Low levels of the Deutsch potential in two dimensions, bounded by tangent power laws

In the continuum in two dimensions, H = −½∇² + V(r) in atomic units, with V(r) = −(1 − e^(−0.02r))/r. A level (n,ℓ) has n radial nodes and angular momentum ℓ. Bound (0,0), (0,1), (1,0), (0,3), (2,0), (1,2), (0,4), (1,3) and (3,0), with errors relative to each level's binding energy.

Bounds are rounded outwards (lower ones down, upper ones up). Errors and gaps come from the printed numbers.

Here V′ = 1/r² − 0.02(50 + r)e^(−0.02r)/r² is positive, and V″ = (2/r³ + 0.04/r² + 0.0004/r)e^(−0.02r) − 2/r³. If V is a convex function of h(r), each tangent c + a h lies below V and bounds every level from below, by min–max. Concavity gives upper bounds. Any contact radius t is valid. The tables round the best t, and give the tangent's a and c, the level in the potential a h, and the bound that results. Errors are measured from the middle of the node count's intervals, in the last table.

For h = −1/r, rV″ + 2V′ = 0.0004e^(−0.02r) is positive, so V is convex in h. Then a = 1 + (−1 − 0.02t)e^(−0.02t) and c = −0.02e^(−0.02t). The Coulomb levels give E ≥ c − 0.5a²/N², with N = n + ℓ + 0.5. This is best where t³V′ = t + (−t − 0.02t²)e^(−0.02t) equals N².
level | N | t | a | c | level of a h | lower | error
(0,0) | 0.5 | 11.3 | 0.02200 | −0.01595 | −0.00097 | −0.0170 | 8.3%
(0,1) | 1.5 | 25 | 0.09020 | −0.012131 | −0.001808 | −0.01394 | 5.6%
(1,0) | 1.5 | 25 | 0.09020 | −0.01213 | −0.00181 | −0.0140 | 19%
(0,3) | 3.5 | 48 | 0.2495 | −0.007658 | −0.002541 | −0.01020 | 4.1%
(2,0) | 2.5 | 37 | 0.1698 | −0.009542 | −0.002307 | −0.01185 | 28%
(1,2) | 3.5 | 48 | 0.2495 | −0.007658 | −0.002541 | −0.01020 | 13%
(0,4) | 4.5 | 60 | 0.33737 | −0.006024 | −0.002810 | −0.00884 | 3.7%
(1,3) | 4.5 | 60 | 0.33737 | −0.006024 | −0.002810 | −0.00884 | 12%
(3,0) | 3.5 | 48 | 0.2495 | −0.007658 | −0.002541 | −0.01020 | 37%

For h = r², rV″ − V′ = (3/r² + 0.06/r + 0.0004)e^(−0.02r) − 3/r² is negative, so V is concave in h. Then a = 0.5/t³ − 0.01(50 + t)e^(−0.02t)/t³ and c = (1.5/t + 0.01)e^(−0.02t) − 1.5/t. The oscillator gives E ≤ c + M√(0.5a), with M = 4n + 2ℓ + 2. This is best where t³V′ = t + (−t − 0.02t²)e^(−0.02t) equals 0.25M².
level | M | t | a | c | level of a h | upper | error
(0,0) | 2 | 18.5 | 4.240×10⁻⁶ | −0.018168 | 0.002912 | −0.01525 | 2.9%
(0,1) | 4 | 31 | 2.157×10⁻⁶ | −0.016978 | 0.004154 | −0.01282 | 2.9%
(1,0) | 6 | 43 | 1.339×10⁻⁶ | −0.015891 | 0.004909 | −0.01098 | 6.4%
(0,3) | 8 | 54 | 9.324×10⁻⁷ | −0.014949 | 0.005462 | −0.00948 | 3.3%
(2,0) | 10 | 66 | 6.613×10⁻⁷ | −0.013985 | 0.005750 | −0.00823 | 11%
(1,2) | 10 | 66 | 6.613×10⁻⁷ | −0.013985 | 0.005750 | −0.00823 | 8.5%
(0,4) | 10 | 66 | 6.613×10⁻⁷ | −0.013985 | 0.005750 | −0.00823 | 3.4%
(1,3) | 12 | 78 | 4.868×10⁻⁷ | −0.013088 | 0.005920 | −0.00716 | 9.3%
(3,0) | 14 | 91 | 3.603425×10⁻⁷ | −0.01219250 | 0.00594252 | −0.00624 | 16%

For h = r, V″ = (2/r³ + 0.04/r² + 0.0004/r)e^(−0.02r) − 2/r³ is negative, so V is concave in h. Then a = 1/t² − 0.02(50 + t)e^(−0.02t)/t² and c = (2/t + 0.02)e^(−0.02t) − 2/t. By scaling, E ≤ c + 0.5ε(2a)^(2/3), where ε is a node-count bound for −∇² + r.
level | ε | t | a | c | level of a h | upper | error
(0,0) | 1.7373 | 16.9 | 0.000160165 | −0.0196775 | 0.0040667 | −0.015610 | 0.58%
(0,1) | 2.8721 | 30 | 0.00013545 | −0.019103 | 0.006012 | −0.01309 | 0.87%
(1,0) | 3.6703 | 39 | 0.000120998 | −0.0186059 | 0.0071265 | −0.01147 | 2.3%
(0,3) | 4.6582 | 53 | 0.00010192 | −0.017733 | 0.008067 | −0.00966 | 1.4%
(2,0) | 5.1698 | 60 | 0.00009371 | −0.017270 | 0.008466 | −0.00880 | 4.8%
(1,2) | 5.263 | 62 | 0.00009151 | −0.017135 | 0.008483 | −0.00865 | 3.9%
(0,4) | 5.4291 | 64 | 0.000089374 | −0.017001 | 0.008614 | −0.00838 | 1.7%
(1,3) | 5.9858 | 74 | 0.000079521 | −0.016322 | 0.008786 | −0.00753 | 4.7%
(3,0) | 6.4741 | 82 | 0.00007256 | −0.015779 | 0.008939 | −0.00684 | 8.3%

A validated node count gives the true levels. They are shown with the gap between the best bounds above, the uncertified mean radius, and the local power 1 + rV″/V′ there:
level | E between | envelope gap | ⟨r⟩ | power
(0,0) | −0.0157018 and −0.0157017 | 8.9% | 17.3 | 0.78
(0,1) | −0.013206 and −0.013205 | 6.4% | 30.1 | 0.62
(1,0) | −0.011737 and −0.011736 | 22% | 40.6 | 0.50
(0,3) | −0.009799 and −0.009798 | 5.5% | 53.5 | 0.35
(2,0) | −0.009248 and −0.009247 | 33% | 62.7 | 0.26
(1,2) | −0.008998 and −0.008997 | 17% | 63.8 | 0.25
(0,4) | −0.008523 and −0.008522 | 5.4% | 65.3 | 0.23
(1,3) | −0.007898 and −0.007897 | 17% | 75.9 | 0.13
(3,0) | −0.007459 and −0.007458 | 45% | 85.8 | 0.03

Of the eight steps between these levels in order of energy, the envelopes prove (0,0) < (0,1) and (1,0) < (0,3).